Is there a gap in a four-state chain with the moves 03 ↔ 30, 10 ↔ 31 and 11 ↔ 22?

Each site of an infinite chain has the states |0⟩, |1⟩, |2⟩, |3⟩, and H = Σhᵢ, where hᵢ acts on 2 consecutive sites as P₁ + P₂ + 2P₃ + (1/2)P₄, with orthogonal projectors on
P₁: |03⟩ − |30⟩
P₂: 2|10⟩ − |31⟩
P₃: 2|11⟩ − |22⟩
P₄: the span of |01⟩, |21⟩, |32⟩
Bound Δ, the infimum of the positive spectrum over all finite defects and domain walls between zero-energy states.

All bounds are rounded outwards (lower ones down, upper ones up).

The moves conserve the count N(1) + N(2). Up to period 3, the repeating patterns on which no term acts are 0, 3, 02 and 002.

On 3 sites, h₁+h₂ splits the strings on which it acts into connected classes. Those with the lowest nonzero levels are:
010 031 301: [[13,−4,0], [−4,7,−5], [0,−5,10]]/10, characteristic polynomial 40x³ − 120x² + 100x − 17, eigenvalues 0.227, 1.16, 1.61
011 022: [[21,−8], [−8,4]]/10, characteristic polynomial 10x² − 25x + 2, eigenvalues (25 − √545)/20, (25 + √545)/20
032 302: [[2,−1], [−1,1]]/2, characteristic polynomial 4x² − 6x + 1, eigenvalues (3 − √5)/4, (3 + √5)/4
103 130 313: [[13,−5,−4], [−5,5,0], [−4,0,2]]/10, characteristic polynomial x(5x² − 10x + 3), eigenvalues 0, (5 − √10)/5, (5 + √10)/5
110 131 220: [[12,−2,−4], [−2,1,0], [−4,0,2]]/5, characteristic polynomial x(25x² − 75x + 18), eigenvalues 0, (15 − 3√17)/10, (15 + 3√17)/10
111 122 221: [[32,−8,−8], [−8,4,0], [−8,0,9]]/10, characteristic polynomial 50x³ − 225x² + 162x − 16, eigenvalues 0.117, 0.750, 3.63
112 211 222: [[16,0,−8], [0,21,−8], [−8,−8,8]]/10, characteristic polynomial 50x³ − 225x² + 252x − 16, eigenvalues 0.0675, 1.80, 2.63
210 231: [[13,−4], [−4,2]]/10, characteristic polynomial 10x² − 15x + 1, eigenvalues (15 − √185)/20, (15 + √185)/20

Lower bounds. Let εₘ be the least nonzero level of m consecutive terms with open ends. Terms more than 1 apart commute, so their products are ≥ 0, and ‖h‖ ≤ 2. Squaring the block and adding its translates, as Knabe did, then gives Δ ≥ (mεₘ − 2)/(m − 1), which no length below makes positive. A semidefinite program also looks for a γ for which H² − γH splits into positive m-term pieces and positive distant products, so Δ ≥ γ.
m | largest matrix | εₘ ≥ | in the class of | unknowns in the program | γ | seconds
2 | 3 | 0.0674 | 112 | 6 | fails (≈ −1.4) | 0.02
3 | 6 | 0.0142 | 2100 | 65 | fails (≈ −0.055) | 0.09
4 | 10 | 0.00331 | 21000 | 446 | fails (≈ −0.019) | 0.4
5 | 20 | 0.000808 | 210000 | – | not run | 0.3

Upper bounds. H maps a finite defect in such patterns only to other shapes and positions of it, and any positive level among these is at least Δ (z is the Bloch phase per step, tried at ±1). A search of hundreds of defects for low levels gave these examples:
- …333 1 000… only hops, in steps of 1. On it 5H = 5 − 2z − 2z⁻¹. At z = 1 this is 1/5.
- …000 11 333… and …000 22 333… form a closed class, which stays in place. On it 10H = [[21,−8], [−8,4]]. Here the lowest level is (25 − √545)/20 ≤ 0.08274.
- …000 3 000… only hops, in steps of 1. On it 2H = 2 − z − z⁻¹. Its rank is 0 at z = 1 but 1 at z = −1. So a band rises continuously from zero, as about 0.50 times the squared change in wave number.

Hence Δ = 0, and no block of any length could give a positive bound.